A two-dimensional donor in a magnetic field, with a flux line: moment bounds

In effective atomic units H = ½(p + A)² − 1/r in the continuum plane, with A_φ = ½r + (1/3)/r and no spin. Enclose E, the lowest level that goes as e^(imφ) with m = −2 and vanishes at the origin.

Bounds are rounded outwards (lower ones down, upper ones up). Gaps and percentages come from the printed numbers.

The radial potential is (25/18)/r² − 1/r − 5/6 + 0.125r². Without the charge, the lowest radial function is g = r^(5/3) exp(−0.25r²), at 0.5. Write E = 0.5 − b. Then b > 0, and dropping the r² term gives b ≤ 730/507.

The true radial function ψ is positive, so μⱼ = ∫rʲgψ dr are moments of a positive measure. Testing the equation against rʲg gives (b + ½j)μⱼ₊₁ = μⱼ + ½j(j + 10/3)μⱼ₋₁. From μ₀ = 1,
  μ₁ = 1/b
  μ₂ = (μ₁ + (13/6)μ₀)/(b + 0.5) = (6 + 13b)/[3b(1 + 2b)]
  μ₃ = (μ₂ + (16/3)μ₁)/(b + 1) = (22 + 45b)/[3b(1 + 2b)(1 + b)]
  μ₄ = (μ₃ + (19/2)μ₂)/(b + 1.5) = (158 + 451b + 247b²)/[3b(1 + 2b)(1 + b)(3 + 2b)]
  μ₅ = (μ₄ + (44/3)μ₃)/(b + 2) = (3378 + 9229b + 4701b²)/[9b(1 + 2b)(1 + b)(3 + 2b)(2 + b)]
  μ₆ = (μ₅ + (125/6)μ₄)/(b + 2.5) = (46256 + 150958b + 127527b² + 30875b³)/[9b(1 + 2b)(1 + b)(3 + 2b)(2 + b)(5 + 2b)]

So every Hankel determinant of the moments is positive. Each is cleared of positive factors here, and solved within the interval left so far.
  μ₀μ₂ − μ₁²: −3 + 13b² > 0, so b ≥ 0.48038.
  μ₁μ₃ − μ₂²: 30 + 75b − 55b² − 169b³ > 0, so b ≤ 0.69020.
  3×3, from μ₀ to μ₄: 306 + 99b − 5658b² − 9642b³ + 11704b⁴ + 32354b⁵ + 14872b⁶ > 0, so b ≥ 0.53611.
  3×3, from μ₁ to μ₅: 30492 + 309276b + 1004295b² + 712266b³ − 2490848b⁴ − 5500426b⁵ − 3939482b⁶ − 953160b⁷ > 0, so b ≤ 0.54844.
  4×4, from μ₀ to μ₆: 11785716 + 137994300b + 561810141b² + 568285308b³ − 2512406412b⁴ − 8641093032b⁵ − 7884784016b⁶ + 8491474136b⁷ + 27563562848b⁸ + 29029632560b⁹ + 15748954220b¹⁰ + 4399690880b¹¹ + 499580224b¹² > 0, so b ≥ 0.54163.

To illustrate, take b a little off the final result. At b = 0.53, μ₁ to μ₄ are 1.88679, 3.93540, 9.14921 and 22.9239, and the matrix from μ₀ has pivots 1.00, 0.375 and −0.48. At b = 0.55, μ₁ to μ₅ are 1.81818, 3.79509, 8.70456, 21.8331 and 58.6274, and the matrix from μ₁ has pivots 1.82, 0.783 and −0.19. So both are excluded.

Exact root isolation continues this, with abs(b) taken at the last upper bound:
last moment | degree in b | b ≥ | b ≤ | gap/abs(b) | seconds
μ₂ | 2 | 0.48 | 1.44 | 1.8 | <0.001
μ₃ | 3 | 0.48 | 0.70 | 0.41 | <0.001
μ₄ | 6 | 0.53 | 0.70 | 0.31 | 0.003
μ₅ | 7 | 0.536 | 0.549 | 0.024 | 0.02
μ₆ | 12 | 0.5416 | 0.5485 | 0.013 | 0.005
μ₇ | 14 | 0.54163 | 0.54253 | 0.0017 | 0.006
μ₈ | 20 | 0.54210 | 0.54253 | 7.9e-4 | 0.01
μ₉ | 22 | 0.542101 | 0.542170 | 1.3e-4 | 0.01
μ₁₀ | 30 | 0.542139 | 0.542170 | 5.7e-5 | 0.03
μ₁₁ | 33 | 0.5421398 | 0.5421450 | 9.6e-6 | 0.05
μ₁₂ | 42 | 0.5421428 | 0.5421450 | 4.1e-6 | 0.09
μ₁₃ | 45 | 0.54214287 | 0.54214326 | 7.2e-7 | 0.1
So −0.04214326 ≤ E ≤ −0.04214287. First-order theory gives b ≈ √0.5·Γ(13/6)/Γ(8/3) ≈ 0.5087, which understates the binding by 6.2%.